Two qubits with ZZ coupling, and two modes with anisotropic and bond coupling

With Pauli matrices X, Y, Z and untruncated oscillators a and b, in units of a's quantum,
H = Z₁ + Z₂ + 0.25Z₁Z₂ + a†a + 0.5b†b + [(0.6X₁ − 0.3iY₁ + 0.3X₂ − 0.15iY₂)a† + h.c.] + 0.5Z₁Z₂(b + b†).
Bound the ground energy E from below, by sums of squares and by constraints on the ground state's moments.

Bounds are rounded outwards (lower ones down, upper ones up). Gaps and percentages come from the printed numbers, unless stated otherwise.

H is real and commutes with Z₁Z₂(−1)^(a†a). A Ritz state with up to 12 quanta gives E ≤ −2.28758038, which is S ≈ 0.538 below the uncoupled level at −1.750. Dropping the squares A†A with A = 0.6X₁ − 0.3iY₁ + 0.3X₂ − 0.15iY₂ + a and 0.5A†A with A = Z₁Z₂ + b leaves −1.0625 + 0.64Z₁ + 0.91Z₂ − 0.36X₁X₂ − 0.09Y₁Y₂ + 0.25Z₁Z₂, so E ≥ −2.3859, a gap of 0.18 S.

Any other squares A†A may be dropped too, if what remains acts on the qubits alone. Letting A combine a, a†, b, b† and qubit operators of the same symmetry gives −2.3371, closing 50% of that gap. Further terms in A, the best pair first, with the runners-up in brackets:
iY₁Z₂b and iY₁Z₂b†: −2.2982, 89% closed (in their place, the pair with iY₁Z₂a would reach about −2.2982 and that with iY₁b −2.3010).
X₁Z₂b and X₁Z₂b†: −2.28847, 99% closed (in their place, the pair with X₁b would reach about −2.28932 and that with iZ₁Y₂b −2.29347).
iY₂b and iY₂b†: −2.28813, 99% closed (in their place, the pair with Z₁X₂b would reach about −2.28815 and that with iZ₁Y₂b −2.28816).

Pruned and rounded, such a certificate is H = R + Σ Qᵢⱼvᵢ†vⱼ, with Q positive semidefinite and given by its lower triangle:
v = (X₁, iY₁, X₂, iY₂, a, a†, iY₁Z₂b, iY₁Z₂b†),
Q = [0.93; −0.375, 0.336; 0.008, −0.003, 0.404; 0, −0.008, −0.375, 0.355; 0.501, −0.332, 0.263, −0.191, 0.974; 0.099, −0.032, 0.037, −0.041, 0, 0.026; −0.457, −0.03, 0.009, 0.005, 0, −0.07, 0.494; −0.043, 0.03, −0.009, 0.005, −0.07, 0, 0, 0.006].
Expanding reproduces H's terms with oscillators, for example:
X₁a: 0.501 + 0.099 = 0.6
iY₁a: 0.332 − 0.032 = 0.3
X₂a: 0.263 + 0.037 = 0.3
iY₂a: 0.191 − 0.041 = 0.15
Z₁Z₂b: 0.457 + 0.043 = 0.5
a†a: 0.974 + 0.026 = 1
b†b: 0.494 + 0.006 = 0.5
Z₂b: −0.03 + 0.03 = 0
iY₁X₂b: 0.005 − 0.005 = 0
Y₁Y₂b: 0.009 − 0.009 = 0
What remains is R = −2.057 + 0.25(Z₁ + Z₂) − 0.016(X₁X₂ − Y₁Y₂) + 0.25Z₁Z₂, whose lowest eigenvalue gives E ≥ −2.309. This short version closes 78% of the first gap.

Allowing every A that is linear in the oscillators is the same as minimizing ⟨H⟩ over moments of degree 2 with all ⟨A†A⟩ ≥ 0, and gives −2.28787. An eigenstate also has ⟨[H, O]⟩ = 0, which that optimum violates. Of the most violated cases, these four gain most, with shares from unrounded bounds:
[H, Y₁Y₂b] = 0.5X₁X₂ − 2i(X₁Y₂b + Y₁X₂b) − 0.5Y₁Y₂b + 0.6i(Y₁Z₂ab + Y₁Z₂a†b) + 1.2i(Z₁Y₂ab + Z₁Y₂a†b) has the mean −0.0058. Imposed alone, it closes 2.8% of what is left.
[H, X₁X₂b] = 0.5Y₁Y₂ − 0.5X₁X₂b + 2i(X₁Y₂b + Y₁X₂b) + 0.3(X₁Z₂ab − X₁Z₂a†b) + 0.6(Z₁X₂ab − Z₁X₂a†b) has the mean 0.0051. Imposed alone, it closes 2.3% of what is left.
[H, X₁a] = −0.6 − 0.3Z₁ − 0.3X₁X₂ + 0.15iX₁Y₂ − X₁a + 2iY₁a + 0.5iY₁Z₂a + 0.6(Z₁a² − Z₁a†a) + i(Y₁Z₂ab + Y₁Z₂b†a) has the mean 0.0030. Imposed alone, it closes under 1% of what is left.
[H, X₁Z₂a] = −0.6Z₂ + 0.15X₁X₂ − 0.3iX₁Y₂ − 0.3Z₁Z₂ + 0.5iY₁a − X₁Z₂a + 2iY₁Z₂a + i(Y₁ab + Y₁b†a) − 0.3(X₁X₂a² − X₁X₂a†a) − 0.6i(X₁Y₂a² + X₁Y₂a†a) + 0.6(Z₁Z₂a² − Z₁Z₂a†a) has the mean −0.0025. Imposed alone, it closes under 1% of what is left.
A ground state has ⟨O†[H, O]⟩ ≥ 0 as well, since O cannot lower its energy. The cases that limit the fourth moments are
O = a²: ⟨1.2X₁a†²a − 0.6iY₁a†²a + 0.6X₂a†²a − 0.3iY₂a†²a + 2a†²a²⟩ ≤ 0.
O = ab: ⟨0.6X₁a†b†b − 0.3iY₁a†b†b + 0.3X₂a†b†b − 0.15iY₂a†b†b + 0.5Z₁Z₂a†b†a + 1.5a†b†ab⟩ ≤ 0.
O = b²: ⟨Z₁Z₂b†²b + b†²b²⟩ ≤ 0.

In the table O runs over the products whose commutator fits the degree, and ⟨Oᵢ†[H, Oⱼ]⟩ is a positive matrix.
constraints | moments | lower bound | gap/S | time
degree 2: squares | 65 | −2.28787 | 5.4e-4 | 10 ms
and [H, O] | 65 | −2.28772 | 2.6e-4 | 10 ms
and O†[H, O] | 65 | −2.28772 | 2.6e-4 | 30 ms
degree 4: squares alone | 291 | −2.28787 | 5.4e-4 | 0.2 s
and O†[H, O] for O = a², ab, b² | 291 | −2.287600 | 3.6e-5 | 0.2 s
and [H, O] | 291 | −2.2875856 | 9.7e-6 | 0.3 s
and O†[H, O] | 291 | −2.28758040* | 3.7e-8 | 0.8 s
*Proved, but the solver was too inaccurate to tell whether these constraints give more.
Squares of degree 4 alone gain nothing, as their quartic terms cannot cancel. The solver's residuals are bounded with the ground state's ‖aᵏψ‖ ≤ 1.35ᵏ and ‖bᵏψ‖ ≤ 1, which follow from taking those powers for O. Maximizing ⟨H⟩ under the last row's constraints gives E ≤ −2.2875803 with no trial state.

With ⟨H⟩ held below the Ritz bound, the sixth row encloses these moments of the equal mixture of ground states:
moment | first row's optimum (uncertified) | proved
⟨Z₁⟩ | −0.976 | [−0.9775, −0.9774]
⟨Z₂⟩ | −0.992 | [−0.9922, −0.9921]
⟨Z₁Z₂⟩ | 0.971 | [0.9723, 0.9724]
⟨X₁a⟩ | −0.115 | [−0.1131, −0.1130]
⟨iY₁a⟩ | 0.086 | [0.0856, 0.0857]
⟨X₂a⟩ | −0.066 | [−0.0652, −0.0651]
⟨iY₂a⟩ | 0.047 | [0.0463, 0.0464]
⟨Z₁Z₂b⟩ | −0.953 | [−0.9540, −0.9538]
⟨a²⟩ | 0.121 | [0.1199, 0.1201]